A particle in a polyomino of 22 squares

· · · · A · · ·
B C D · E F · ·
· · G H I J K L
· M N O P Q R S
T U V · · · · ·

A to V are unit squares. Bound the lowest eigenvalue λ of the continuum −∇² in the lettered region, with ψ = 0 on its walls. How is the kinetic energy shared between the directions?

Bounds, including the ranges in percent, are rounded outwards (lower ones down, upper ones up). Gaps and those ranges come from the printed bounds.

Enlarging the region lowers λ, so the enclosing 8×5 box gives λ ≥ π²(1/64 + 1/25) ≥ 0.5489. Rounding it into a disc of the same area 22 also lowers it (Faber–Krahn), so λ ≥ 2.4048²π/22 ≥ 0.8258. Along a wall-to-wall chord of length ℓ, the kinetic energy is at least π²/ℓ² per unit probability. Summed over the axis-parallel chords through a point, 1/ℓ² is 1/49 + 1/16 = 65/784 in N and P; 1/36 + 1/16 = 13/144 in G and I; 1/49 + 1/9 = 58/441 in Q; 1/36 + 1/9 = 5/36 in J; 1/16 + 1/9 = 25/144 in D and V; 1/49 + 1/4 = 53/196 in M, O, R and S; and no less in A, B, C, E, F, H, K, L, T and U. So λ ≥ 65π²/784 ≥ 0.8182.

The inscribed 6×2 rectangle GHIJKLNOPQRS gives λ ≤ 5π²/18 ≤ 2.742. A better trial state mixes the normalized ground states of three rectangles, each extended by zero: u₁ on GHIJKLNOPQRS (6×2, level 2.742), u₂ on EFIJPQ (2×3, level 3.565) and u₃ on MNUV (2×2, level 4.935). Where they overlap, (∫uᵢuⱼ, ∫∇uᵢ·∇uⱼ) is (0.580, 0.796) for u₁u₂; (0.0219, −0.144) for u₁u₃. These are rounded to the safe side, and ψ = 10u₁ + 5u₂ + u₃ has ∫ψ² ≥ 184.438 and ∫|∇ψ|² ≤ 444.98, so λ ≤ 2.413.

Hersch's method gives each shared edge its own number p, and adds p∫ψ² over that edge to the energy on one side and −p∫ψ² on the other, which changes nothing in total. Each square then separates into intervals with these Robin coefficients at their ends (∞ at walls), and λ is at least the lowest square's level. The table gives each interval's two coefficients and its ground state, with rounded constants and coordinates measured within the square, and adds up the exact levels, each rounded down.

square | x ends: ground state | y ends: ground state | level ≥
A | (∞, ∞): sin(πx) | (−2.83, ∞): sinh(2.81(1−y)) | 9.869 − 7.894 = 1.975
B | (∞, −2.83): sinh(2.81x) | (∞, ∞): sin(πy) | −7.894 + 9.869 = 1.975
C | (2.83, −2.81): sinh(2.81x + 2.8) | (∞, ∞): sin(πy) | −7.896 + 9.869 = 1.973
D | (2.81, ∞): sin(2.43(1−x)) | (−2.06, ∞): sinh(1.98(1−y)) | 5.899 − 3.935 = 1.964
E | (∞, 0.2): sin(1.69x) | (−1.1, 2.83): sinh(0.946(1−y) + 0.35) | 2.851 − 0.896 = 1.955
F | (−0.2, ∞): sin(1.43(1−x)) | (−1.03, ∞): sinh(0.301(1−y)) | 2.050 − 0.091 = 1.959
G | (∞, −0.43): sin(1.24x) | (−0.46, 2.06): sin(0.649(1−y) + 0.31) | 1.527 + 0.421 = 1.948
H | (0.43, −0.85): cosh(0.951x + 0.49) | (0.2, ∞): sin(1.69(1−y)) | −0.906 + 2.851 = 1.945
I | (0.85, 0.03): cos(0.832x − 0.80) | (0.4, 1.1): cos(1.12y − 0.34) | 0.692 + 1.253 = 1.945
J | (−0.03, 1.04): cos(0.850x + 0.035) | (0.41, 1.03): cos(1.11y − 0.36) | 0.722 + 1.221 = 1.943
K | (−1.04, 1.13): sinh(1.03(1−x) + 1.5) | (0.28, ∞): sin(1.73(1−y)) | −1.056 + 2.996 = 1.940
L | (−1.13, ∞): sinh(0.633(1−x)) | (−0.06, ∞): sin(1.53(1−y)) | −0.401 + 2.345 = 1.944
M | (∞, −1.33): sinh(1.03x) | (0.29, ∞): sin(1.74(1−y)) | −1.058 + 3.014 = 1.956
N | (1.33, −0.34): sin(0.634x + 0.44) | (1.52, 0.46): cos(1.24y − 0.89) | 0.401 + 1.540 = 1.941
O | (0.34, −0.33): sinh(0.319x + 1.7) | (∞, −0.2): sin(1.43y) | −0.102 + 2.050 = 1.948
P | (0.33, 0.05): cos(0.592x − 0.51) | (∞, −0.4): sin(1.26y) | 0.350 + 1.598 = 1.948
Q | (−0.05, 0.5): cos(0.607x + 0.082) | (∞, −0.41): sin(1.26y) | 0.368 + 1.575 = 1.943
R | (−0.5, 1.2): sin(0.285(1−x) + 0.23) | (∞, −0.28): sin(1.37y) | 0.080 + 1.874 = 1.954
S | (−1.2, ∞): sinh(0.790(1−x)) | (∞, 0.06): sin(1.61y) | −0.625 + 2.585 = 1.960
T | (∞, −2.83): sinh(2.81x) | (∞, ∞): sin(πy) | −7.894 + 9.869 = 1.975
U | (2.83, −0.69): sin(0.330x + 0.12) | (∞, −0.29): sin(1.36y) | 0.108 + 1.851 = 1.959
V | (0.69, ∞): sin(1.92(1−x)) | (∞, −1.52): sinh(1.32y) | 3.672 − 1.732 = 1.940

Hence λ ≥ 1.940, set by K and V. Subdividing tightens this. Each row below uses the optimal p on its grid for the lower bound, and Rayleigh–Ritz with piecewise biquadratic functions for the upper one. Graded parts grow as 1:3:5:… from both ends.

parts per side | numbers p | functions | lower | upper | gap/upper | time
1 | 28 | 57 | 1.947 | 2.137 | 8.9% | 10 ms
2 equal | 144 | 289 | 2.022 | 2.115 | 4.4% | 30 ms
4 equal | 640 | 1281 | 2.065 | 2.108 | 2.0% | 70 ms
8 equal | 2688 | 5377 | 2.086 | 2.105 | 0.90% | 0.3 s
8 graded | 2688 | 5377 | 2.0934 | 2.1033 | 0.47% | 0.3 s
16 graded | 11008 | 22017 | 2.1001 | 2.1030 | 0.14% | 1.8 s

The certificate's 1.940 closes 87% of the gap between Faber–Krahn's 0.8258 and the upper bound 2.1030.

Let T be the ground state's kinetic energy along the x axis. Multiplying that term by t is the same as dividing lengths along the axis by √t, and the new level is at most 2.1030 + (t − 1)T.

t | lower | upper | hence
0.25 | 1.3981 | 1.4012 | T ≤ 0.940
0.64 | 1.8479 | 1.8523 | T ≤ 0.709
0.81 | 1.9775 | 1.9821 | T ≤ 0.661
1.21 | 2.2125 | 2.2175 | T ≥ 0.521
1.44 | 2.3222 | 2.3273 | T ≥ 0.498
4 | 3.1933 | 3.1988 | T ≥ 0.363

With 2.1001 ≤ λ ≤ 2.1030, T is 24% to 32% of λ along x (the best trial state has 27.9%).